13 repelling beads joined by 16 springs

Classical beads a to m move in a plane. Each of the springs ab, bc, be, cd, cf, de, dm, ef, fg, fj, gh, gk, hi, hj, jk, kl has the energy r²/2, and each of the 78 pairs of beads adds −ln r, r being their distance. Springs can cross. Enclose the lowest energy E₀.

Bounds are rounded outwards (lower ones down, upper ones up), the best c down, and energies in other dimensions up. Unless stated otherwise, gaps come from the printed bounds.

For any w > 0, −ln r ≥ m(w) − wr²/2 with m = (1 + ln w)/2, and equality at w = 1/r². Giving each pair a weight w leaves Σ m(w) plus a quadratic form in the positions, with the matrix Ω = L − L(w), where L is the springs' graph Laplacian and L(w) that of the weights. So Ω ⪰ 0 proves E₀ ≥ Σ m(w).

Equal weights. The degrees are 1, 3, 3, 3, 3, 4, 3, 3, 1, 3, 3, 1, 1, and det(λ − L) = λ(λ − 3)²(λ² − 4λ + 2)²(λ³ − 7λ² + 10λ − 2)(λ³ − 11λ² + 34λ − 26). Its lowest nonzero root, 0.23844, must cover the eigenvalue 13w of L(w), so w = 0.01834 (rounded down) and E₀ ≥ −116.95.

Paths. There are 16, 20, 16, 14, 8, 4 pairs at graph distances D = 1, 2, 3, 4, 5, 6. Try w = c/D². By Cauchy–Schwarz a pair's r² is at most D times the sum of r² along a shortest path, so it loads each spring there by c/D, shared equally among such paths. The loads, divided by c, are
cf ef fg fj: 1 + (10/3)/2 + 5/3 + 6/4 + 4/5 + 2/6 = 6.9667
bc be cd de gh gk hj jk: 1 + (7/3)/2 + (5/2)/3 + (5/2)/4 + 2/5 + 1/6 = 4.1917
ab dm hi kl: 1 + 2/2 + 2/3 + 3/4 + 2/5 + 2/6 = 4.15
Loads up to 1 keep Ω ⪰ 0, so c ≈ 0.1435. The unrounded c gives m ≈ −0.4706, −1.1637, −1.5692, −1.8569, −2.0800, −2.2623 and E₀ ≥ −107.60. Testing Ω directly allows c = 0.1933, for −95.99.

Free weights. E is convex in the Gram matrix of the beads, so its minimum in 12 dimensions is easy to find, and its unrounded distances give the best w, here rounded down.
pairs | D | r | w | m | r in 2D
ab dm hi kl | 1 | 2.026 | 0.243 | −0.2073 | 2.03
bc be cd de gh gk hj jk | 1 | 1.908 | 0.274 | −0.1473 | 1.62–2.17
cf ef fg fj | 1 | 2.848 | 0.123 | −0.5478 | 2.84
ac ae cm em gi gl ij jl | 2 | 3.900 | 0.0657 | −0.8613 | 3.63–4.18
bd hk | 2 | 2.440 | 0.168 | −0.3919 | 2.39
bf df fh fk | 2 | 4.362 | 0.0525 | −0.9735 | 4.40
ce gj | 2 | 0.983 | 1.03 | 0.5148 | 0.88
cg cj eg ej | 2 | 5.653 | 0.0312 | −1.2337 | 5.60–5.67
ad bm hl ik | 3 | 4.034 | 0.0614 | −0.8952 | 3.98
af fi fl fm | 3 | 6.280 | 0.0253 | −1.3385 | 6.32
bg bj ch ck dg dj eh ek | 3 | 7.116 | 0.0197 | −1.4636 | 7.08–7.22
ag aj ci cl ei el gm jm | 4 | 8.938 | 0.0125 | −1.6910 | 8.86–9.10
am il | 4 | 4.987 | 0.0402 | −1.1069 | 4.90
bh bk dh dk | 4 | 8.552 | 0.0136 | −1.6488 | 8.47–8.80
ah ak bi bl di dl hm km | 5 | 10.332 | 0.00936 | −1.8357 | 10.14–10.70
ai al im lm | 6 | 12.055 | 0.00688 | −1.9896 | 11.66–12.64
Ω has the diagonal 0.441, 1.842, 1.041, 1.842, 1.041, 3.197, 1.041, 1.842, 0.441, 1.041, 1.842, 0.441, 0.441, and exact elimination finds only the positive pivots 0.441, 0.543, 0.338, 1.16, 0.02, 0.536, 0.277, 0.884, 0.006, 0.02, 0.01, 0.0004. So E₀ ≥ −85.30. Weights of 14 digits (0.02 s) give −85.23, and with the best of 150 descents in 2D,
−85.23 ≤ E₀ ≤ −84.96.

Relative to the spring energy, which the virial theorem fixes at 39, the gap is 82% with equal weights, 58% with paths, 28% with the best c and 0.69% with free weights. The relaxed optimum spans 5 dimensions (numerically), with Σx² = 235, 15.4, 15.4, 0.483, 0.483 along its principal axes. The trial has Σx² = 239, 30.4. Of the gap, from unrounded values, 1.8% is the quadratic form Ω, and the tangents lose 98.2%, led by the rows of bc (65.7%), ac (15.3%) and ce (9.2%). The best energies found in 1D (−73.16) and in 3D (−85.22) obey the same bound.